3 fermions (2 up, 1 down) with Coulomb, linear and harmonic forces in 3D

In the 3D continuum (ħ = 1), 3 fermions (2 up, 1 down) have H = Σ pᵢ²/2 + Σ (−2/rᵢⱼ + rᵢⱼ + rᵢⱼ²/4), with 3 pairs. Bound the lowest energy E at zero total momentum.

Final and intermediate bounds are rounded outwards (lower ones down, upper ones up), with their coefficients rounded in the safe direction. Gaps come from the printed numbers.

1. Hall and Post's identity. At zero total momentum Σ pᵢ² = Σ (pᵢ − pⱼ)²/3, so H is 2/3 of a sum over pairs of h = −∇² − 3/r + 3r/2 + 3r²/8. Total spin at least 1/2 makes at least 3·3·1/8 + 3/8 = 3/2 of the 3 pairs triplets on average, and those are odd in r. Odd levels lie higher, so that least number is the worst case.

2. A Coulomb envelope. Positive powers of r are convex in 1/r, so they lie above their tangents, and −∇² − g/r ≥ −g²/(2ℓ + 2)² at angular momentum ℓ.
Touching at r = 0.6, h ≥ −∇² + 2.205 − 3.702/r ≥ 2.205 − 3.702²/4 ≥ −1.2213 for even pairs.
Touching at r = 1.2, h ≥ −∇² + 5.22 − 6.456/r ≥ 5.22 − 6.456²/16 ≥ 2.6150 for odd pairs.
So E ≥ (−1.2213) + 2.6150 ≥ 1.393.

3. Local energies. If φu > 0 and Q = r(h − ε)(φu)/φ ≥ 0, then h ≥ ε at that angular momentum, by Barta's inequality. The polynomial u is the series solution of Q = 0, cut off and rounded down.
Even pairs are lowest at ℓ = 0.
ε = −0.70, φ = exp(−1.8r − 0.24r²): Q = −ru″ − (2 − 3.6r − 0.96r²)u′ + (0.6 − 1.1r − 0.228r² + 0.1446r³)u.
Then u = 1 + 0.3r gives Q ≥ 0.16r − 0.27r² + 0.0762r³ + 0.0433r⁴ ≥ r(r − 0.970)²(0.1602 + 0.0433r), term by term.
ε = −0.669, φ = exp(−2r − 0.24r²): Q = −ru″ − (2 − 4r − 0.96r²)u′ + (1 − 1.891r − 0.42r² + 0.1446r³)u.
Then u = 1 + 0.5r + 0.1015r² gives Q ≥ 0.028r² − 0.062457r³ + 0.02967r⁴ + 0.014676r⁵ ≥ r²(r − 0.70)²(0.0502 + 0.014676r), term by term.
Odd pairs are lowest at ℓ = 1.
ε = 3.22, φ = r·exp(−1.4r − 0.24r²): Q = −ru″ − (4 − 2.8r − 0.96r²)u′ + (2.6 − 2.78r + 0.156r² + 0.1446r³)u.
Then u = 1 + 0.65r gives Q ≥ 0.73r − 1.03r² + 0.246r³ + 0.0939r⁴ ≥ r(r − 1.23)²(0.4769 + 0.0939r), term by term.
ε = 3.27, φ = r·exp(−1.7r − 0.24r²): Q = −ru″ − (4 − 3.4r − 0.96r²)u′ + (3.8 − 3.76r − 0.132r² + 0.1446r³)u.
Then u = 1 + 0.95r + 0.308r² gives Q ≥ 0.4728r² − 0.5476r³ + 0.09671r⁴ + 0.04453r⁵ ≥ r²(r − 1.43)²(0.2240 + 0.04453r), term by term.
ε = 3.290, φ = r·exp(−1.9r − 0.24r²): Q = −ru″ − (4 − 3.8r − 0.96r²)u′ + (4.6 − 4.5r − 0.324r² + 0.1446r³)u.
Then u = 1 + 1.15r + 0.516r² + 0.1055r³ gives Q ≥ 0.0012r² + 0.12872r³ − 0.17181r⁴ + 0.040431r⁵ + 0.015255r⁶ ≥ r³(r − 1.25)²(0.07856 + 0.015255r), term by term.
The first polynomials give E ≥ (−0.70) + 3.22 = 2.52, and the last E ≥ (−0.669) + 3.290 = 2.621.

4. A trial state. Fill the unit oscillator's orbitals, labelled by Cartesian quanta: (0,0,0) (1,0,0) for spin up; (0,0,0) for spin down. The pair distribution follows from the form factors ⟨a|e^(ik·r)|b⟩, quoted without e^(−x/2), where x = k²/2. Each mode contributes the Laguerre polynomial Lₙ(y) on the diagonal, and the squared modulus (m!/n!)y^(n−m)[Lₘ^(n−m)(y)]² between m < n quanta, with y half the square of that component of k. The squared form factors between different orbitals average to x/3 for (0,0,0)(1,0,0).
Averaged over directions, the square of the diagonal form factors' sum is 9 − 2x + x²/5.
Exchange removes the sum of all squared moduli, 2 + x²/5 (spin up) and 1 (spin down).
Halving the rest, Σ⟨e^(ik·rᵢⱼ)⟩ = (3 − x)e^(−x). By Fourier transformation, xʲe^(−x) adds to ⟨rˢ⟩ the Gaussian's value times (−s/2)(1 − s/2)…(j − 1 − s/2).
In Σ⟨1/rᵢⱼ⟩ the powers of x count as 1, 1/2 times √(2/π), which gives (3 − 1/2)·√(2/π) ≥ 1.9947.
In Σ⟨rᵢⱼ⟩ the powers of x count as 1, −1/2 times 2√(2/π), which gives (3 + 1/2)·2√(2/π) ≤ 5.5852.
In Σ⟨rᵢⱼ²⟩ the powers of x count as 1, −1 times 3, which gives (3 + 1)·3 = 12.
No particle can lose a quantum, so the centre of mass is in its ground state, and the relative motion has the oscillator energy 1 + 3 = 4, half of it kinetic.

5. The upper bound. Stretching that state by t gives ⟨H⟩ ≤ 2/t² − 3.9894/t + 5.5852t + 3t². At t = 0.57, E ≤ 3.316.

Result: 2.621 ≤ E ≤ 3.316. Relative to the trial state's kinetic energy, 2/0.57² ≈ 6.16, the gaps are 31.2% (Coulomb envelope), 12.9% (first polynomial) and 11.3% (last polynomial). The pair's numerical solution, which guided each ε, would give 2.648 (uncertified).

Second case. 3 fermions (2 up, 1 down) have H = Σ pᵢ²/2 + Σ (1/rᵢⱼ + 2rᵢⱼ + rᵢⱼ²/2), with 3 pairs.

1. Hall and Post's identity. At zero total momentum Σ pᵢ² = Σ (pᵢ − pⱼ)²/3, so H is 2/3 of a sum over pairs of h = −∇² + 3/(2r) + 3r + 3r²/4. Total spin at least 1/2 makes at least 3·3·1/8 + 3/8 = 3/2 of the 3 pairs triplets on average, and those are odd in r.

2. A Coulomb envelope.
Touching at r = 0.92, h ≥ −∇² + 7.4244 − 2.207232/r ≥ 7.4244 − 2.207232²/4 ≥ 6.2064 for even pairs.
Touching at r = 1.26, h ≥ −∇² + 11.1321 − 6.263364/r ≥ 11.1321 − 6.263364²/16 ≥ 8.6802 for odd pairs.
So E ≥ 6.2064 + 8.6802 ≥ 14.886.

3. Local energies.
Even pairs are lowest at ℓ = 0.
ε = 7.3, φ = exp(−r − 0.34r²): Q = −ru″ − (2 − 2r − 1.36r²)u′ + (3.5 − 6.26r + 1.64r² + 0.2876r³)u.
Then u = 1 + 1.75r gives Q ≥ 3.365r − 6.935r² + 3.157r³ + 0.5033r⁴ ≥ r(r − 0.904)²(4.066 + 0.5033r), term by term.
ε = 7.51, φ = exp(−1.6r − 0.34r²): Q = −ru″ − (2 − 3.2r − 1.36r²)u′ + (4.7 − 8.03r + 0.824r² + 0.2876r³)u.
Then u = 1 + 2.35r + 1.75r² gives Q ≥ 0.035r + 4.574r² − 7.069r³ + 2.117r⁴ + 0.5033r⁵ ≥ r²(r − 1.177)²(3.3017 + 0.5033r), term by term.
ε = 7.59, φ = exp(−1.9r − 0.34r²): Q = −ru″ − (2 − 3.8r − 1.36r²)u′ + (5.3 − 9.16r + 0.416r² + 0.2876r³)u.
Then u = 1 + 2.65r + 2.49r² + 0.988r³ gives Q ≥ 0.015r + 0.011r² + 1.854r³ − 3.222r⁴ + 1.127r⁵ + 0.2841r⁶ ≥ r³(r − 1.03)²(1.712 + 0.2841r), term by term.
Odd pairs are lowest at ℓ = 1.
ε = 9.5, φ = r·exp(−1.2r − 0.34r²): Q = −ru″ − (4 − 2.4r − 1.36r²)u′ + (6.3 − 7.54r + 1.368r² + 0.2876r³)u.
Then u = 1 + 1.5r gives Q ≥ 0.3 + 5.51r − 7.91r² + 2.33r³ + 0.431r⁴ ≥ r(r − 1.26)²(3.416 + 0.431r), term by term.
ε = 9.77, φ = r·exp(−1.6r − 0.34r²): Q = −ru″ − (4 − 3.2r − 1.36r²)u′ + (7.9 − 8.93r + 0.824r² + 0.2876r³)u.
Then u = 1 + 1.975r + 1.299r² gives Q ≥ 0.0025r + 4.4489r² − 6.1518r³ + 1.6383r⁴ + 0.37359r⁵ ≥ r²(r − 1.30)²(2.609 + 0.37359r), term by term.
ε = 9.83, φ = r·exp(−2r − 0.34r²): Q = −ru″ − (4 − 4r − 1.36r²)u′ + (9.5 − 10.43r + 0.28r² + 0.2876r³)u.
Then u = 1 + 2.37r + 2.15r² + 0.911r³ gives Q ≥ 0.02 + 0.065r + 0.0111r² + 3.961r³ − 4.502r⁴ + 0.8734r⁵ + 0.2620r⁶ ≥ r³(r − 1.53)²(1.675 + 0.2620r), term by term.
The first polynomials give E ≥ 7.3 + 9.5 = 16.8, and the last E ≥ 7.59 + 9.83 = 17.42.

4. A trial state. Fill the unit oscillator's orbitals, labelled by Cartesian quanta: (0,0,0) (1,0,0) for spin up; (0,0,0) for spin down. The squared form factors between different orbitals average to x/3 for (0,0,0)(1,0,0).
Averaged over directions, the square of the diagonal form factors' sum is 9 − 2x + x²/5.
Exchange removes the sum of all squared moduli, 2 + x²/5 (spin up) and 1 (spin down).
Halving the rest, Σ⟨e^(ik·rᵢⱼ)⟩ = (3 − x)e^(−x).
In Σ⟨1/rᵢⱼ⟩ the powers of x count as 1, 1/2 times √(2/π), which gives (3 − 1/2)·√(2/π) ≤ 1.9948.
In Σ⟨rᵢⱼ⟩ the powers of x count as 1, −1/2 times 2√(2/π), which gives (3 + 1/2)·2√(2/π) ≤ 5.5852.
In Σ⟨rᵢⱼ²⟩ the powers of x count as 1, −1 times 3, which gives (3 + 1)·3 = 12.
No particle can lose a quantum, so the centre of mass is in its ground state, and the relative motion has the oscillator energy 1 + 3 = 4, half of it kinetic.

5. The upper bound. Stretching that state by t gives ⟨H⟩ ≤ 2/t² + 1.9948/t + 11.171t + 6t². At t = 0.65, E ≤ 17.599.

Result: 17.42 ≤ E ≤ 17.599. Relative to the trial state's kinetic energy, 2/0.65² ≈ 4.73, the gaps are 57.4% (Coulomb envelope), 16.9% (first polynomial) and 3.8% (last polynomial). The pair's numerical solution would give 17.573 (uncertified).